The vorticity at which a superconducting ring nucleates in a uniform field

The linearized Ginzburg–Landau operator H = (−i∇ − A)² acts on the continuum ring 2/3 < r < 1, with ∂ψ/∂r = 0 at r = 2/3 and ∂ψ/∂r = −2ψ at r = 1. The field is B = 6, in the hole too, so A_φ = 3r. Which angular factor e^(imφ) has the lowest level E, and what is E?

Bounds are rounded outwards (lower ones down, upper ones up). Gaps come from the printed numbers.

The enclosed flux is Φ = 3r² quanta, and sector m has the potential (m − Φ)²/r². Since 4/3 ≤ Φ ≤ 3, any m < 1 or m > 3 has a higher potential everywhere than the nearer of those two, and can't be lowest. Put r = 2/3 + (1/3)x and call the radial function f(x). For f > 0 obeying the boundary conditions, a sector's lowest level lies within the range of Hf/f (Barta). When its numerator and denominator are expanded in x^j(1 − x)^(n − j), with n the larger degree, Hf/f is a weighted mean of the ratios of their coefficients. Numerical solutions suggest separating the sectors at 7.

m = 2: Hf = [−(36 + 36x + 9x²)f″ − (18 + 9x)f′ + (4 − 16x + 12x² + 8x³ + x⁴)f]/(4 + 4x + x²), with f′(1) = −(2/3)f(1) and f′(0) = 0.
  f = 25 − 8x² + x⁴, f′ = −16x + 4x³,
  Hf/f = (676 + 464x + 124x² − 176x³ − 211x⁴ − 80x⁵ + 4x⁶ + 8x⁷ + x⁸)/(100 + 100x − 7x² − 32x³ − 4x⁴ + 4x⁵ + x⁶).
The ratios are 676/100 ≈ 6.76, 5872/900 ≈ 6.52, 22300/3493 ≈ 6.38, 48168/7626 ≈ 6.32, 64329/10231 ≈ 6.29, 53892/8628 ≈ 6.25, 27270/4464 ≈ 6.11, 7452/1296 ≈ 5.75, 810/162 ≈ 5.00, all below 7.

m = 1: Hf = [−(36 + 36x + 9x²)f″ − (18 + 9x)f′ + (1 + 8x + 18x² + 8x³ + x⁴)f]/(4 + 4x + x²).
  f = 21 − 8x² + 2x³, f′ = −16x + 6x²,
  Hf/f = (597 + 600x + 118x² − 56x³ − 107x⁴ − 28x⁵ + 8x⁶ + 2x⁷)/(84 + 84x − 11x² − 24x³ + 2x⁵).
The ratios are 597/84 ≈ 7.11, 4779/672 ≈ 7.11, 16255/2257 ≈ 7.20, 30429/4121 ≈ 7.38, 33744/4414 ≈ 7.64, 22032/2772 ≈ 7.95, 7776/945 ≈ 8.23, 1134/135 ≈ 8.40, all above 7.

m = 3: Hf = [−(36 + 36x + 9x²)f″ − (18 + 9x)f′ + (25 − 40x + 6x² + 8x³ + x⁴)f]/(4 + 4x + x²).
  f = 31 − 2x² − 8x³ + 3x⁴, f′ = −4x − 24x² + 12x³,
  Hf/f = (919 + 704x + 1072x² − 736x³ − 18x⁴ − 184x⁵ − 48x⁶ + 16x⁷ + 3x⁸)/(124 + 124x + 23x² − 40x³ − 22x⁴ + 4x⁵ + 3x⁶).
The ratios are 919/124 ≈ 7.41, 8056/1116 ≈ 7.22, 31732/4363 ≈ 7.27, 71944/9646 ≈ 7.46, 101352/13143 ≈ 7.71, 89928/11260 ≈ 7.99, 48528/5904 ≈ 8.22, 14328/1728 ≈ 8.29, 1728/216 ≈ 8.00, all above 7.

So the ground state has m = 2. Polynomials fitted to flatten Hf/f about the numerical energies, checked exactly, for it and for m = 1, which lies about 1.43 higher:
degree | E ≥ | E ≤ | m = 1 level ≥ | ≤ | E's gap/splitting | seconds
3 | 5.8 | 7.1 | 7.52 | 7.68 | 0.91 | 0.01
4 | 6.07 | 6.29 | 7.55 | 7.68 | 0.15 | 0.01
6 | 6.17382 | 6.17408 | 7.6063 | 7.6075 | 1.8e-4 | 0.02
8 | 6.173929 | 6.173970 | 7.6069060 | 7.6069110 | 2.9e-5 | 0.02
11 | 6.173949533 | 6.173949613 | 7.606908526 | 7.606908541 | 5.6e-8 | 0.04

The candidate sectors' lowest levels are about 7.607 (m = 1), 6.174 (m = 2) and 7.737 (m = 3).

The lowest sector as B is scaled:
factor | m | lower | upper
0.3 | 1 | 6.1384 | 6.1385
0.55 | 1 | 5.9651 | 5.9652
0.85 | 2 | 6.2407 | 6.2408
1 | 2 | 6.1739 | 6.1740
1.1 | 2 | 6.2834 | 6.2835
So E is lower at factor 0.55 than at 0.3, although the field is stronger.